Bounds along a uniform stretch of He₄H⁷⁺ (centred square)

Two electrons move in the continuum around fixed nuclei: He(1), He(2), He(3) and He(4) go round a square, at a distance R from H at its centre. In atomic units Ĥ = h₁ + h₂ + 1/r₁₂ + 23.3137…/R, with h = −∇²/2 − 1/r_H − 2/r_He(1) − 2/r_He(2) − 2/r_He(3) − 2/r_He(4), and the last term of Ĥ is the Coulomb energy among the centres. A third electron is also added, with its own h and repulsions. The point group is D4h, with H at (0, 0, 0)R and He(1) at (1.00, 0, 0)R and the others placed by symmetry. Enclose the lowest singlet, triplet, doublet and quartet at R = 0.8, 1.25 and 2.5, and the two-electron levels between those sizes.

Bounds are rounded outwards (lower ones down, upper ones up), with a²L rounded down and the tangents' coefficients up. Gaps come from the printed numbers.

Certified lower bounds on the lowest few levels of h are:

R | 1a₁g | 1eu | 1b₁g | 2a₁g | 1a₂u
0.8 | −9.585 | −7.361 | −5.595 | −4.847 | −5.512
1.25 | −6.823 | −5.834 | −5.173 | −4.368 | −4.279
2.5 | −4.057 | −3.962 | −3.916 | −3.425 | −2.685

The electrons' repulsion is positive, so filling those levels gives a lower bound, called bare. Bazley's bound restores part of the repulsion, by the Cauchy–Schwarz inequality 1/r₁₂ ≥ (Q r₁₂ Q)⁻¹ on a set Q of orbital pairs. Correlated Gaussians give the upper bound. If that lies below Bazley's bound ρ on the next level of the same symmetry (or a later one, if several are treated together), their residual, weighted by the inverse kinetic energy, gives a third lower bound (Temple and Lehmann). The lowest singlet has no node and so is totally symmetric, while for other spins the lower bounds are taken over every symmetry and Gaussians are tried in the likeliest. The leading configurations' weights are uncertified. These first tables omit the Coulomb energy among the centres, and give in brackets the gap to the upper bound as a share of the trial function's mean electron repulsion W.

R | lowest singlet found | W | bare | Bazley | ρ | best enclosure
0.8 | ¹A₁g (1a₁g)² 98% | 1.176 | −19.170 | −17.971 (4.6%) | −13.721 | [−17.9163416, −17.9163177] (0.0020%)
1.25 | ¹A₁g (1a₁g)² 96% | 0.781 | −13.646 | −12.819 (4.1%) | −10.907 | [−12.7873696, −12.7873025] (0.0086%)
2.5 | ¹A₁g (1a₁g)² 74%, (1eu)² 24% | 0.265 | −8.114 | −7.799 (1.7%) | −7.614 | [−7.795513, −7.794519] (0.38%)

R | lowest triplet found | W | bare | Bazley | ρ | best enclosure
0.8 | ³Eu 1a₁g 1eu over 99% | 0.822 | −16.946 | −16.116 (1.5%) | −12.522 | [−16.103480, −16.103345] (0.016%)
1.25 | ³Eu 1a₁g 1eu 99% | 0.571 | −12.657 | −12.076 (1.9%) | −10.504 | [−12.0654630, −12.0654241] (0.0068%)
2.5 | ³Eu 1a₁g 1eu 90%, 1eu 1b₁g 8% | 0.241 | −8.019 | −7.764 (1.3%) | −7.616 | [−7.76323, −7.76083] (1.0%)

R | lowest doublet found | W | bare | Bazley | ρ | best enclosure
0.8 | ²Eu | 2.954 | −26.531 | −23.507 (3.6%) | −20.367 | [−23.4132, −23.3996] (0.46%)
1.25 | ²Eu | 2.021 | −19.480 | −17.362 (3.3%) | −15.945 | [−17.3309, −17.2946] (1.8%)
2.5 | ²Eu | 0.828 | −12.076 | −11.170 (1.7%) | −11.068 | [−11.170, −11.156] (1.7%)

R | lowest quartet found | W | bare | Bazley | ρ | best enclosure
0.8 | ⁴A₂g | 2.429 | −24.307 | −21.833 (1.5%) | −18.534 | [−21.80301, −21.79708] (0.24%)
1.25 | ⁴A₂g | 1.706 | −18.491 | −16.750 (1.7%) | −14.266 | [−16.72283, −16.72131] (0.089%)
2.5 | ⁴A₂g | 0.813 | −11.981 | −11.160 (1.4%) | −10.316 | [−11.160, −11.1488] (1.4%)

R | triplet − singlet with Bazley's bounds | with the best
0.8 | [1.8003177, 1.867655] | [1.8128377, 1.8129966]
1.25 | [0.7113025, 0.7535759] | [0.7218395, 0.7219455]
2.5 | [0.030519, 0.03817] | [0.031289, 0.034683]

Scaling lengths by R turns R²Ĥ into a kinetic energy plus R times a fixed potential, so for the total energy R²E is concave. At each size a, adding the centres' unrounded energy gives totals L ≤ E ≤ U. Chords of a²L bound R²E from below, and the trial function, of kinetic energy T, gives the tangent a²T + a(U − T)R from above. U is raised by 0.0001, which covers the rounding of T for R ≥ a/2.

a | singlet [L, U] | T | a²L | tangent | halfway to the next size
0.8 | [11.2257, 11.2260] | 4.6908 | 7.1844 | 3.0022 + 5.2282R | E(1.025) ∈ [7.77, 7.96]
1.25 | [5.8635, 5.8638] | 2.9897 | 9.1617 | 4.6715 + 3.5927R | E(1.875) ∈ [2.66, 3.25]
2.5 | [1.5299, 1.5311] | 3.2978 | 9.5618 | 20.6113 − 4.4167R | —

a | triplet [L, U] | T | a²L | tangent | halfway to the next size
0.8 | [13.0386, 13.0389] | 6.1418 | 8.3447 | 3.9308 + 5.5177R | E(1.025) ∈ [8.86, 9.11]
1.25 | [6.5855, 6.5857] | 4.0181 | 10.2898 | 6.2783 + 3.2095R | E(1.875) ∈ [2.85, 3.50]
2.5 | [1.5622, 1.5648] | 3.5568 | 9.7637 | 22.2300 − 4.9800R | —